Random isotopes in a harmonic two-leg ladder: the zero-point energy

Atoms of mass 1 on the infinite two-leg ladder have one displacement x each. A site has 2 leg bonds and 1 rung bond. A bond costs ½K(x_i − x_j)², with K = 1 (leg) and 2 (rung). Independently, with probability 1/3, each atom has its mass multiplied by 9.
Bound the quantum ground-state energy per atom, e, with ħ = 1.

Bounds and ranges, including those in percent, are rounded outwards (lower ends down, upper ends up). Gaps and other percentages come from the printed bounds.

Let ξ = 1 or 1/9 be the factor on an atom's inverse mass, so that ξ_k = ⟨ξᵏ⟩ = 19/27, 163/243, 1459/2187, 13123/19683, 118099/177147. With D the force-constant matrix in mass-weighted coordinates, e = ½ tr √D per atom. This is 0.92628 to 0.92633 if every ξ = 1, and 0.30876 to 0.30878 if every ξ = 1/9. It is jointly concave in the ξ's and, as a trace norm, jointly convex in their square roots. By Jensen's inequality, the uniform crystal with ξ = 19/27 gives e ≤ 0.7771, and that with ξ = 49/81 = ⟨√ξ⟩² gives e ≥ 0.7204. The latter is also the energy of two pure domains, up to rounding.

At most μ₀ = 1 mode per atom can have ω > 0. The moments μ_k = tr Dᵏ per atom are sums over closed walks on the atoms. Staying has the weight 4/m, and stepping along a bond −K/m. Using one atom j times brings a factor ξ_j:
μ₁ = 4ξ₁ = 76/27
μ₂ = 16ξ₂ + 6ξ₁² = 370/27
μ₃ = 64ξ₃ + 72ξ₁ξ₂ = 167704/2187
μ₄ = 256ξ₄ + 384ξ₁ξ₃ + 210ξ₂² + 36ξ₁²ξ₂ + 16ξ₁⁴ ≈ 461.3222
μ₅ = 1024ξ₅ + 1920ξ₁ξ₄ + 2280ξ₂ξ₃ + 360ξ₁²ξ₃ + 360ξ₁ξ₂² + 320ξ₁³ξ₂ ≈ 2911.486

Now 2e sums ω over the modes, and μ_k sums ω²ᵏ. By Hölder's inequality, e ≤ ½√(μ₀μ₁) ≤ 0.8389 and e ≥ ½√(μ₁³/μ₂) ≥ 0.6378. Polynomials that are nonnegative for ω ≥ 0 and have no odd power beyond ω, summed over the modes, do better:
(ω − 1)²(ω − 2.5)²(ω² + 7ω + 14.75) = ω⁶ − 17ω⁴ + 138.1875ω² − 214.375ω + 92.1875 ≥ 0, so 428.75e ≤ 92.1875μ₀ + 138.1875μ₁ − 17μ₂ + μ₃, or e ≤ 0.7578.
ω(ω − 1.5)²(ω − 2.5)²(316ω³ + 2528ω² + 7201ω + 7680) = 316ω⁸ − 5597ω⁶ + 36387.25ω⁴ − 129135.9375ω² + 108000ω ≥ 0, so 216000e ≥ 129135.9375μ₁ − 36387.25μ₂ + 5597μ₃ − 316μ₄, or e ≥ 0.6864.

Such polynomials with n double roots need the moments up to μ_2n, and the best roots are Gauss nodes. The moments are exact, from an expansion in the fluctuations of ξ with the listed number of terms.
n | μ_2n/μ_(2n−1) | terms | e ≥ | e ≤ | gap/upper bound | seconds from n − 1 to n
2 | 6.02 | 117 | 0.6868 | 0.7566 | 9.2% | 0.003
3 | 6.53 | 451 | 0.7064 | 0.7397 | 4.5% | 0.004
4 | 6.82 | 1550 | 0.7152 | 0.7350 | 2.7% | 0.009
5 | 7.00 | 4970 | 0.7201 | 0.7328 | 1.7% | 0.02
6 | 7.12 | 15224 | 0.7222 | 0.7315 | 1.3% | 0.06
8 | 7.28 | 131974 | 0.7244 | 0.7299 | 0.75% | 0.6
10 | 7.39 | 1073386 | 0.7256 | 0.7292 | 0.49% | 3
11 | 7.43 | 3015342 | 0.72609 | 0.72896 | 0.39% | 12
In all, 0.72609 ≤ e ≤ 0.72896.

The random mixture lies 0.7% to 1.2% above two pure domains, so zero-point motion strictly favours demixing. At other probabilities, with n = 10:
probability | μ₁ | μ₂ | e ≥ | e ≤ | excess over domains
0.1 | 164/45 | 19.400 | 0.86631 | 0.86882 | 0.2% to 0.5%
0.25 | 28/9 | 1270/81 | 0.7763 | 0.7796 | 0.5% to 1.0%
0.5 | 20/9 | 806/81 | 0.6229 | 0.6269 | 0.8% to 1.6%
0.75 | 4/3 | 130/27 | 0.4660 | 0.4701 | 0.6% to 1.6%
0.9 | 0.8 | 454/225 | 0.3707 | 0.3746 | 0.04% to 1.11%